Bounds on the magnetization curve of the spin-1/2 Heisenberg antiferromagnet on the square-octagon lattice, J = (1, 1)

Spins 1/2 sit on the infinite square-octagon lattice (4.8²). Its 2D cell has four sites (A1 to A4), and A4(0,−1) is A4 shifted by (0,−1) cells. Each cell's six bonds form two symmetry classes:
class 1, J₁ = 1: A1–A2, A1–A3, A2–A4, A3–A4 (making squares)
class 2, J₂ = 1: A1–A4(0,−1), A2–A3(1,0) (making dimers)
H = Σ J Sᵢ·Sⱼ − h Σ Sᶻᵢ counts each bond once, with ħ = 1. Bound the ground-state energy per site e at every h ≥ 0, and the field h* at which all spins become polarized.

Decimal bounds and ranges are rounded outwards (lower ends down, upper ends up). Gaps come from the rounded bounds.

Let c₁, c₂ be the mean of ⟨S·S⟩ over each class, and m that of ⟨Sᶻ⟩. Then e = c₁ + (1/2)c₂ − hm. A piece with total spin T has Tᶻ ≤ T, so any rising line under its levels, plotted against T, is an operator inequality in Tᶻ. Averaged over the piece's symmetry copies, it holds for these means in any state. S₁, S₂, … are a piece's spins as listed, and a sum of spins shares its letter with its quantum number.

The bond A1–A2 has levels −3/4, 1/4 at T = 0, 1, so c₁ ≥ max[−3/4, 2m − 3/4].
The bond A1–A4(0,−1) likewise gives c₂ ≥ max[−3/4, 2m − 3/4].
(a) On the three-arm star {A1, A2, A3, A4(0,−1)}, K = S₂+S₃+S₄ and T = S₁+K give S₁·K = (1/2)T(T+1) − (1/2)K(K+1) − 3/8. Its lowest level for each T is −3/4, −5/4, 3/4 at T = 0, 1, 2, and Tᶻ averages to 4m. So
  2c₁ + c₂ ≥ max[−5/4, 8m − 13/4].
(b) On the square {A1, A4, A2, A3} (opposite corners first), K = S₁+S₂, L = S₃+S₄ and T = K+L give K·L = (1/2)T(T+1) − (1/2)L(L+1) − (1/2)K(K+1). Its lowest level for each T is −2, −1, 1 at T = 0, 1, 2, and Tᶻ averages to 4m. So
  4c₁ ≥ max[−2, 4m − 2, 8m − 3].

Minimizing e under these, with c₁ ≤ 1/4, c₂ ≤ 1/4 and |m| ≤ 1/2, gives a broken line:
h | optimal c₁, c₂ | optimal m | e ≥
0 to 2 | −3/8, −1/2 | 1/8 | −5/8 − (1/8)h
2 to 3 | −1/4, −1/4 | 1/4 | −3/8 − (1/4)h
above 3 | 1/4, 1/4 | 1/2 | 3/8 − (1/2)h
As e is concave in h, and its slope is at least −1/2, only the corners need proof, each by a positive combination of the inequalities:
  h = 0: e = (1/2)(2c₁ + c₂) ≥ −5/8
  h = 2: e = (1/2)(c₂ − 2m) + (c₁ − m) ≥ −3/8 − 1/2 = −7/8
  h = 3: e = (c₁ − 2m) + (1/2)(c₂ − 2m) ≥ −3/4 − 3/8 = −9/8

Trial states give upper bounds. In the cone state the spins have azimuth 0° at A1, 180° at A2, 180° at A3, 0° at A4, advancing by 180° and 180° per cell along the axes, and one polar angle θ. So e ≤ −(3/8) sin²θ + (3/8) cos²θ − (1/2)h cos θ, which is least at cos θ = (1/3)h, up to 1.
State 1 has each class-1 square at its lowest level with T = Tᶻ = 0: c₁ = −1/2, c₂ = 0 and m = 0, so e ≤ −1/2.
State 2 has each class-1 square at its lowest level with T = Tᶻ = 1, shared equally by its sites: c₁ = −1/4, c₂ = 1/16 and m = 1/4, so e ≤ −7/32 − (1/4)h.
State 3 has all spins up: c₁ = 1/4, c₂ = 1/4 and m = 1/2, so e ≤ 3/8 − (1/2)h.

The pieces are added one at a time below. Gaps are relative to 0.500, the size of the trial energy at h = 0. The last column is what the inequalities allow once e is at most the trial energy, before that is rounded.
h | e ≥ from bonds | with (a) | with (b) | e ≤ | gap | m over its saturated value
0 | −1.125 | −0.625 | −0.625 | −0.500 (state 1) | 25% | ≤ 0.38
0.5 | −1.125 | −0.709 | −0.688 | −0.500 (state 1) | 38% | ≤ 0.50
1 | −1.125 | −0.792 | −0.750 | −0.500 (state 1) | 50% | ≤ 0.63
1.5 | −1.125 | −0.875 | −0.813 | −0.593 (state 2) | 44% | ≤ 0.71
2 | −1.125 | −0.959 | −0.875 | −0.718 (state 2) | 31% | 0.09 to 0.82
2.5 | −1.125 | −1.042 | −1.000 | −0.895 (cone) | 21% | 0.21 to 0.92

Above h = 3 the lower bound equals the polarized state's energy, so h* ≤ 3. The cone is lower than that state up to h = 3. So h* = 3 exactly.